Temple and Schur bounds for Cu₂Ni₂ as a square

Sites 1, 2 are Cu²⁺ (s = 1/2); sites 3, 4 are Ni²⁺ (s = 1). H = Σ J Sᵢ·Sⱼ over 4 bonds (model values, cm⁻¹):
J = 35 on 1–4
J = 22 on 2–3
J = 10 on 1–2, 3–4
Bound E(S), the lowest energy of total spin S, and find the ground state's spin.

Bounds are rounded outwards (lower ones down, upper ones up), and the squared elements w and the terms of Schur's sum are rounded up. Errors and differences come from the printed numbers.

With S(…) summing spins, H is H₀ = 35 S₁·S₄ + 22 S₂·S₃ + 10 S(1,4)·S(2,3) plus V = −10 S₁·S₃ − 10 S₂·S₄. If S(1,4) and S(2,3) have spins a and b, H₀ has Kambe's levels ε = 12.5 a(a+1) + 6 b(b+1) + 5 S(S+1) − 78.375. Piece by piece,
  −10 S₁·S₃ ≥ −10×(1/2)×1 = −5
  −10 S₂·S₄ ≥ −10×(1/2)×1 = −5
So V ≥ −5 − 5 = −10.

By Weyl, a sector's nth level is at least its nth ε − 10; ρ is this bound for n = 2. Its first Kambe state has ⟨H⟩ = η ≥ E, where each bond of V adds J × projection factors × the dot product of the groups it joins. V's squared elements w to other states follow from 6j symbols, and only nonzero ones are listed. Temple gives E ≥ η − Σw/(ρ − η) if η < ρ. The Schur complement gives E ≥ L if L < ρ and Σ w/(ε − 10 − L) ≤ η − L.

S = 1, 4 multiplets: (a, b) = (1/2, 1/2) at ε = −54.5, (1/2, 3/2) at −36.5, (3/2, 1/2) at −17, (3/2, 3/2) at 1.
  η = −54.5 − 10×(−1/3)×(4/3)×(1/4) − 10×(−1/3)×(4/3)×(1/4) = −941/18, between −52.278 and −52.277, and ρ = −46.5.
  To (1/2, 3/2) at −36.5: w = (−10 − 4×10)²×2/81 < 61.73
  To (3/2, 1/2) at −17: w = (−4×10 − 10)²×2/81 < 61.73
  To (3/2, 3/2) at 1: w = (−10 − 10)²×10/81 < 49.39
  Temple: E ≥ −52.278 − 172.85/5.777 ≥ −82.20, worse than Weyl's −64.5.
  Schur: L = −59.79 works, as 61.73/13.29 + 61.73/32.79 + 49.39/50.79 ≤ 4.645 + 1.883 + 0.973 = 7.501 ≤ 7.512.

S = 0, 2 multiplets: (a, b) = (1/2, 1/2) at ε = −64.5, (3/2, 3/2) at −9.
  η = −64.5 − 10×(−1/3)×(4/3)×(−3/4) − 10×(−1/3)×(4/3)×(−3/4) = −427/6, between −71.167 and −71.166, and ρ = −19.
  To (3/2, 3/2) at −9: w = (−10 − 10)²×2/9 < 88.89
  Temple: E ≥ −71.167 − 88.89/52.166 ≥ −72.88.
  Schur: L = −72.82 works, as 88.89/53.82 ≤ 1.652 ≤ 1.653.

Diagonalization certifies −57.108 ≤ E(1) ≤ −57.107. Errors from that upper end, relative to η − E ≈ −52.277 + 57.107 = 4.83, with Schur and Ritz keeping the lowest Kambe states exactly:
  Weyl: ≥ −64.5 (153%)
  Temple: ≥ −82.20 (520%)
  1 state: ≥ −59.79 (56%), ≤ −52.277 (100%)
  2 states: ≥ −57.99 (18%), ≤ −55.15 (41%)
  3 states: ≥ −57.29 (3.8%), ≤ −56.71 (8.2%)
Second-order perturbation theory, −52.277 − 61.73/18 − 61.73/37.5 − 49.39/55.5 ≈ −58.24, is too low by 23% of η − E.

For other spins Weyl gives E(2) ≥ −26.5 from (1/2, 3/2), E(3) ≥ 41 from (3/2, 3/2). So S = 0 is lowest, by between −57.108 + 71.166 = 14.058 and −57.107 + 72.82 = 15.713 cm⁻¹.